Three charges, L = 1 with even parity: a lower bound from the local energy, built term by term

Particles 1, 2 and 3 move with masses 1, 4 and 0.5 and charges −1, −1 and 1.5, and their centre of mass is at rest. The distances of 1 and 2 from 3 are a and b, and from each other u. Throughout, ∇² stands for Σ∇ᵢ²/mᵢ and ∇f·∇g for Σ∇ᵢf·∇ᵢg/mᵢ, summed over the moving particles. E is the lowest level with orbital angular momentum 1 and even parity. In units with ħ = 1, in which the Coulomb energy of unit charges at unit distance is 1,
  H = −∇²/2 + V, with V = −3/(2a) − 3/(2b) + 1/u.
A large variational calculation gives E ≈ −0.147821 (computed), and the continuum for this symmetry starts at −0.125 (the symmetry rules out s orbitals). The task is to prove a lower bound without a basis set.

The configurations are |a − b| ≤ u ≤ a + b. The cosines of the triangle's angles at 1, 2 and 3 are c₁ = (a² + u² − b²)/(2au), c₂ = (b² + u² − a²)/(2bu) and c = (a² + b² − u²)/(2ab). The Cartesian coordinates x₁, y₁, x₂, y₂ are measured from 3. The lowest state with angular momentum 0 about the z axis is unique and has no nodes beyond those that its symmetry forces, so it is χ times a function of a, b and u, where χ = x₁y₂ − y₁x₂. As ∇²χ = 0, ∇²(χf) = χΔf, where Δf = ∇²f + 2∇χ·∇f/χ. Then
  |∇a|² = 3, |∇b|² = 9/4, |∇u|² = 5/4, ∇a·∇b = 2c, ∇a·∇u = c₁, ∇b·∇u = c₂/4, Δa = 12/a, Δb = 9/b, Δu = 5/u.

The local energy of φ = χ exp(−S) is
  W = Hφ/φ = V + ΔS/2 − |∇S|²/2.
For any state ψ of this form, integration by parts gives ⟨ψ|H − W|ψ⟩ = ∫|∇ψ − ψ∇φ/φ|²/2 ≥ 0, so E ≥ inf W (Barta's inequality). Here S must be finite inside the region. It may have cusps, but no kink across a surface, which would add a delta function to W. W is concave in the coefficients of S, so optimizing them is a convex problem with one constraint for each configuration, and only a few constraints are active. Adding a multiple of f to S changes W at the rate Δf/2 − ∇S·∇f. It can raise the best bound by at most its coefficient times the sum of these rates, weighted by the active constraints' Lagrange multipliers. Limits are for ε → 0⁺. Where W diverges, the constraint is that its leading coefficient is not negative, and the rates are those of that coefficient. The rates use the printed coefficients. Multipliers and optimized values are only computed. The multipliers add up to 1, apart from those where W diverges, and negligible ones are left out. “Proved” means that W ≥ the bound, with its denominators cleared, was verified rigorously for all configurations by Bernstein subdivision. Proved bounds are rounded down, and the gaps and their percentages come from the bounds and E as printed.

Start with S = αa + βb + γu, for which
  W = 3(4α − 1)/(2a) + 3(3β − 1)/(2b) + (5γ + 2)/(2u) − 3α²/2 − 9β²/8 − 5γ²/8 − 2αβc − αγc₁ − βγc₂/4.
With γ = 0, β = 0.334 and α = 0.25, E ≥ −0.39 is proved, which leaves a gap of 0.24 to the computed E.
At the optimum, the active constraints are:
  (1) a = 1/ε + 10, b = 10, u = 1/ε (particle 1 far away, in line on the same side of 3): W → −3α²/2 − 2αβ − αγ − 9β²/8 + βγ/4 − 5γ²/8 + 9β/20 − 3/20, multiplier 0.5
  (2) a = 10, b = 1/ε + 10, u = 1/ε (particle 2 far away, in line on the same side of 3): W → −3α²/2 − 2αβ + αγ − 9β²/8 − βγ/4 − 5γ²/8 + 3α/5 − 3/20, multiplier 0.5
  (3) a = 10 + ε, b = ε, u = 10 (particle 2 at 3, in line on the same side of 3): εW → 9β/2 − 3/2, multiplier 0.23
  (4) a = ε, b = 10 + ε, u = 10 (particle 1 at 3, in line on the same side of 3): εW → 6α − 3/2, multiplier 0.19
Constraint (1) lies on a = 1/ε + ℓ, b = ℓ, u = 1/ε for some ℓ, where
  W → 3(3β − 1)/(2ℓ) − 3(α + 2β/3 + γ/3)²/2 − 11(β − γ)²/24.

Each new term comes from a scan of simple ones, with constants sized from the variational wave function. Every candidate in turn is added, with all the coefficients roughly optimized, and one is picked by how much of the gap it closes, with a penalty for a long Δf. The other candidates shown are sampled afterwards, favouring those that gain, but leaving out any that beat it or nearly tie. Pairs of the candidates shown are tried too, though some may be skipped. A pair is kept only if it looks clearly better than those tried that include the term picked and have no tiny coefficient. The search also tries dropping a term that it added earlier, or changing any constant in it. These tries are reported only when they are adopted.

Round 1. About 190 candidates are tried for a term δf, including these:
  f = a²/(b + u), Δf = 30/(b + u) − 9a²/(b(b + u)²) − 5a²/(u(b + u)²) − 4a(2c + c₁)/(b + u)² + a²(7 + c₂)/(b + u)³.
  f = u²/(50 + u), Δf = 25/(2(50 + u)) − 10u/(50 + u)² + 5u²/(2(50 + u)³).
  f = a(b − u)/(10 + b + u).
  f = (b − u)/(20 + a), Δf = 9/(b(20 + a)) − 5/(u(20 + a)) − 12(b − u)/(a(20 + a)²) + 2(c₁ − 2c)/(20 + a)² + 6(b − u)/(20 + a)³.
Two more from the sample are left out, because their weighted sums of rates are unreliable.
With all the coefficients optimized again:
  f | rates at (1), (2), (3), (4) | weighted sum | best δ | bound
  a²/(b + u) | −1.9, 0, −4.5, 0 | −2.0 | −0.073 | −0.310
  u²/(50 + u) | −0.17, 0.17, 0, 0 | 0 | no gain (meaning under about 1% of what is left to gain)
  a(b − u)/(10 + b + u) | −0.19, 0, 3.4, 0 | 0.69 | no gain
  (b − u)/(20 + a) | 0, −0.040, 0.15, 0 | 0.015 | no gain
Keep a²/(b + u), so that S = αa + βb + γu + δa²/(b + u).
With δ = −0.07, γ = 0.2, β = 0.28 and α = 0.25, E ≥ −0.311 is proved, which leaves a gap of 0.16.
At the optimum, the active constraints are:
  (1) a = 1/ε, b = 1/ε² + 1/ε, u = 1/ε² (both far away, in line on the same side of 3): W → −3α²/2 − 2αβ + αγ − 9β²/8 − βγ/4 − 5γ²/8, multiplier 1
  (2) a = ε, b = 10 + ε, u = 10 (particle 1 at 3, in line on the same side of 3): εW → 6α − 3/2, multiplier 0.13
  (3) a = ε, b = 0.195ε, u = 1.195ε (both at 3, in line on opposite sides of 3): the coefficient of 1/ε in W, multiplier 0.051

Round 2. About 190 candidates are tried for a term ηf, including these:
  f = (a − b)²/(5 + u)², Δf = 24(a − b)/(a(5 + u)²) − 18(a − b)/(b(5 + u)²) + (21 − 16c)/(2(5 + u)²) − 10(a − b)²/(u(5 + u)³) + 2(a − b)(c₂ − 4c₁)/(5 + u)³ + 15(a − b)²/(2(5 + u)⁴).
  f = a/(20 + b + u), Δf = 12/(a(20 + b + u)) − 2(2c + c₁)/(20 + b + u)² − 9a/(b(20 + b + u)²) − 5a/(u(20 + b + u)²) + a(7 + c₂)/(20 + b + u)³.
  f = (a − b)³/(50 + u)², Δf = 36(a − b)²/(a(50 + u)²) − 27(a − b)²/(b(50 + u)²) + 3(21 − 16c)(a − b)/(2(50 + u)²) − 10(a − b)³/(u(50 + u)³) + 3(a − b)²(c₂ − 4c₁)/(50 + u)³ + 15(a − b)³/(2(50 + u)⁴).
  f = ln(10 + a + b − u), Δf = 12/(a(10 + a + b − u)) + 9/(b(10 + a + b − u)) − 5/(u(10 + a + b − u)) − (13 + 8c − 4c₁ − c₂)/(2(10 + a + b − u)²).
  f = ln(20 + b), Δf = 9/(b(20 + b)) − 9/(4(20 + b)²).
  f = au/(a + b + u), Δf = (a³ + 19a²b − 3a²u + 4ab² − 16abu − 24au² − 4b³ + 4b²u + 40bu² + 8u³)/(4abu(a + b + u)).
One more from the sample is left out, because its weighted sum of rates is unreliable.
With all the coefficients optimized again:
  f | rates at (1), (2), (3) | weighted sum | best η | bound
  (a − b)²/(5 + u)² | 0, −0.53, 0 | −0.069 | no gain
  a/(20 + b + u) | 0, 0.15, 0.3 | 0.035 | 4.2 | −0.271
  (a − b)³/(50 + u)² | 0.07, 0.5, 0 | 0.14 | no gain
  ln(10 + a + b − u) | 0, 0.6, 2.7 | 0.22 | 1.9 | −0.214
  ln(20 + b) | 0, 0, 1.2 | 0.061 | 5.6 | −0.178
  au/(a + b + u) | −0.56, 3, −2.6 | −0.30 | −0.13 | −0.286
Keep ln(20 + b), so that S = αa + βb + γu + δa²/(b + u) + η ln(20 + b).
With η = 6, δ = −0.13, γ = 0.05, β = 0.01 and α = 0.29, E ≥ −0.179 is proved, which leaves a gap of 0.031.
At the optimum, the active constraints are:
  (1) a = 14.8, b = 5, u = 14.6 (78° apart as seen from 3): multiplier 0.81
  (2) a = 3.8, b = 15.5, u = 11.7 (in line on the same side of 3): multiplier 0.19
  (3) a = ε, b = 0.5ε, u = 1.5ε (both at 3, in line on opposite sides of 3): εW → 6α + 9β + 5γ/3 + 35δ/6 + 9η/20 − 23/6, multiplier 0.0022

Round 3. About 190 candidates are tried for a term ζf, including these:
  f = ln(10 + a − b + u), Δf = 12/(a(10 + a − b + u)) − 9/(b(10 + a − b + u)) + 5/(u(10 + a − b + u)) − (13 − 8c + 4c₁ − c₂)/(2(10 + a − b + u)²).
  f = u²/(20 + a + b), Δf = 25/(2(20 + a + b)) − 12u²/(a(20 + a + b)²) − 9u²/(b(20 + a + b)²) − u(4c₁ + c₂)/(20 + a + b)² + u²(21 + 16c)/(2(20 + a + b)³).
  f = b²/(10 + a + u)², Δf = 45/(2(10 + a + u)²) − 24b²/(a(10 + a + u)³) − 10b²/(u(10 + a + u)³) − 2b(8c + c₂)/(10 + a + u)³ + 3b²(17 + 8c₁)/(2(10 + a + u)⁴).
  f = u²/(10 + a + b), Δf = 25/(2(10 + a + b)) − 12u²/(a(10 + a + b)²) − 9u²/(b(10 + a + b)²) − u(4c₁ + c₂)/(10 + a + b)² + u²(21 + 16c)/(2(10 + a + b)³).
  f = au/(a + u), Δf = (10a⁴ + 9a³u − 4ab²u + 16au³ + 24u⁴)/(2au(a + u)³).
With all the coefficients optimized again:
  f | rates at (1), (2), (3) | weighted sum | best ζ | bound
  ln(10 + a − b + u) | −0.013, 0.15, −0.13 | 0.018 | 0.91 | −0.170
  u²/(20 + a + b) | −0.027, 0.29, 0 | 0.033 | 0.032 | −0.177
  b²/(10 + a + u)² | 0.0025, −0.057, 0 | −0.0088 | −0.97 | −0.172
  u²/(10 + a + b) | −0.022, 0.42, 0 | 0.062 | 0.043 | −0.176
  au/(a + u) | −0.072, 0.17, 2.1 | −0.021 | −0.089 | −0.177
Keep ln(10 + a − b + u), so that S = αa + βb + γu + δa²/(b + u) + η ln(20 + b) + ζ ln(10 + a − b + u).
With ζ = 0.9, η = 5, δ = −0.08, γ = 0.03, β = 0.121 and α = 0.187, E ≥ −0.171 is proved, which leaves a gap of 0.023.
At the optimum, the active constraints are:
  (1) a = 14.6, b = 5.8, u = 13.8 (71° apart as seen from 3): multiplier 0.8
  (2) a = 4.3, b = 13.1, u = 12 (66° apart as seen from 3): multiplier 0.2
  (3) a = ε, b = 0.26ε, u = 1.26ε (both at 3, in line on opposite sides of 3): the coefficient of 1/ε in W, multiplier 0.0052

Round 4. About 190 candidates are tried for a term κf, including these:
  f = b²/(10 + a + u), Δf = 45/(2(10 + a + u)) − 12b²/(a(10 + a + u)²) − 5b²/(u(10 + a + u)²) − b(8c + c₂)/(10 + a + u)² + b²(17 + 8c₁)/(2(10 + a + u)³).
  f = ab/(20 + a + b)², Δf = 9a/(b(20 + a + b)²) + 12b/(a(20 + a + b)²) + 4c/(20 + a + b)² − a(27 + 8c)/(20 + a + b)³ − 4b(9 + 2c)/(20 + a + b)³ + 3ab(21 + 16c)/(2(20 + a + b)⁴).
  f = b(u − a)/(10 + a + u).
  f = bu/(10 + b + u), Δf = 5b/(u(10 + b + u)) + 9u/(b(10 + b + u)) + c₂/(2(10 + b + u)) − b(15 + c₂)/(2(10 + b + u)²) − u(27 + c₂)/(2(10 + b + u)²) + bu(7 + c₂)/(10 + b + u)³.
  f = ab/(a + b), Δf = (18a⁴ + 17a³b + 20ab³ − 8abu² + 24b⁴)/(2ab(a + b)³).
  f = (b − u)²/(20 + b + u)², Δf = 18(b − u)/(b(20 + b + u)²) − 10(b − u)/(u(20 + b + u)²) + (7 − c₂)/(20 + b + u)² − 18(b − u)²/(b(20 + b + u)³) − 10(b − u)²/(u(20 + b + u)³) − 8(b − u)/(20 + b + u)³ + 3(7 + c₂)(b − u)²/(20 + b + u)⁴.
  f = (a − b)²/(20 + a + b), Δf = 24(a − b)/(a(20 + a + b)) − 18(a − b)/(b(20 + a + b)) + (21 − 16c)/(2(20 + a + b)) − 12(a − b)²/(a(20 + a + b)²) − 9(a − b)²/(b(20 + a + b)²) − 3(a − b)/(20 + a + b)² + (21 + 16c)(a − b)²/(2(20 + a + b)³).
With all the coefficients optimized again:
  f | rates at (1), (2), (3) | weighted sum | best κ | bound
  b²/(10 + a + u) | 0.051, −0.40, 0 | −0.039 | −0.042 | −0.1689
  ab/(20 + a + b)² | −0.0013, 0.0024, 0 | −0.00056 | −3.8 | −0.1686
  b(u − a)/(10 + a + u) | 0.013, −0.41, 0 | −0.072 | −0.053 | −0.1672
  bu/(10 + b + u) | −0.050, −0.076, 0 | −0.055 | −0.17 | −0.1658
  ab/(a + b) | −0.089, 0.20, 9.4 | 0.018 | 0.036 | −0.1695
  (b − u)²/(20 + b + u)² | 0.0031, 0.0010, 0 | 0.0027 | 3.5 | −0.1649
  (a − b)²/(20 + a + b) | 0.040, −0.31, 0 | −0.03 | −0.015 | −0.1697
Keep (b − u)²/(20 + b + u)², so that S = αa + βb + γu + δa²/(b + u) + η ln(20 + b) + ζ ln(10 + a − b + u) + κ(b − u)²/(20 + b + u)².
With κ = 3.4, ζ = 1.8, η = 7, δ = −0.064, γ = −0.04, β = 0.104 and α = 0.137, E ≥ −0.1655 is proved, which leaves a gap of 0.018.
At the optimum, the active constraints are:
  (1) a = 12, b = 4.1, u = 11.9 (79° apart as seen from 3): multiplier 0.475
  (2) a = 6.4, b = 12.5, u = 11.9 (70° apart as seen from 3): multiplier 0.46
  (3) a = 1/ε + 9, b = 9, u = 1/ε (particle 1 far away, in line on the same side of 3): multiplier 0.06
  (4) a = 2.6, b = 1/ε, u = 1/ε + 2.6 (particle 2 far away, in line on opposite sides of 3): multiplier 0.005
Constraint (4) lies on a = ℓ, b = 1/ε, u = 1/ε + ℓ for some ℓ, where
  W → 3(4α − 1)/(2ℓ) − 11(β + γ)²/24 + 6ζ/(ℓ(10 + 2ℓ)) − 6ζ/(10 + 2ℓ)² − 3(α − 2β/3 + γ/3 + 2ζ/(10 + 2ℓ))²/2.

Round 5. About 180 candidates are tried for a term νf, including these:
  f = ln(100 + (a − b)²), Δf = 24(a − b)/(a(100 + (a − b)²)) − 18(a − b)/(b(100 + (a − b)²)) + (21 − 16c)/(2(100 + (a − b)²)) + (16c − 21)(a − b)²/(100 + (a − b)²)².
  f = b(u − a)/(10 + a + u).
  f = ln(30 + (a − b)²), Δf = 24(a − b)/(a(30 + (a − b)²)) − 18(a − b)/(b(30 + (a − b)²)) + (21 − 16c)/(2(30 + (a − b)²)) + (16c − 21)(a − b)²/(30 + (a − b)²)².
  f = b(u − a)/(100 + a + u).
  f = (a − b)²/(5 + u), Δf = 24(a − b)/(a(5 + u)) − 18(a − b)/(b(5 + u)) + (21 − 16c)/(2(5 + u)) − 5(a − b)²/(u(5 + u)²) + (a − b)(c₂ − 4c₁)/(5 + u)² + 5(a − b)²/(2(5 + u)³).
With all the coefficients optimized again:
  f | rates at (1), (2), (3), (4) | weighted sum | best ν | bound
  ln(100 + (a − b)²) | −0.027, −0.024, 0, 0 | −0.024 | −0.071 | −0.1640
  b(u − a)/(10 + a + u) | −0.0046, −0.092, 0, −2.3 | −0.056 | −0.087 | −0.1610
  ln(30 + (a − b)²) | −0.076, −0.080, 0, 0 | −0.073 | −0.018 | −0.1639
  b(u − a)/(100 + a + u) | −0.0025, −0.027, 0, −2.3 | −0.025 | −0.079 | −0.1638
  (a − b)²/(5 + u) | −0.092, −0.063, −0.94, −1.5 | −0.14 | −0.028 | −0.1621
Keep b(u − a)/(10 + a + u), so that S = αa + βb + γu + δa²/(b + u) + η ln(20 + b) + ζ ln(10 + a − b + u) + κ(b − u)²/(20 + b + u)² + νb(u − a)/(10 + a + u).
With ν = −0.087, κ = 2.8, ζ = 1.5, η = 6.5, δ = −0.043, γ = 0.005, β = 0.116 and α = 0.103, E ≥ −0.1613 is proved, which leaves a gap of 0.013.

In all, S = 0.103a + 0.116b + 0.005u − 0.043a²/(b + u) + 6.5 ln(20 + b) + 1.5 ln(10 + a − b + u) + 2.8(b − u)²/(20 + b + u)² − 0.087b(u − a)/(10 + a + u)
gives E ≥ −0.1613. The gap is 5.6% of the first one, and 59% of the binding energy. Optimized, all the terms give −0.1610, and leaving out one that was added earlier would give:
  without a²/(b + u): −0.185
  without ln(20 + b): −0.310
  without ln(10 + a − b + u): −0.175
  without (b − u)²/(20 + b + u)²: −0.1672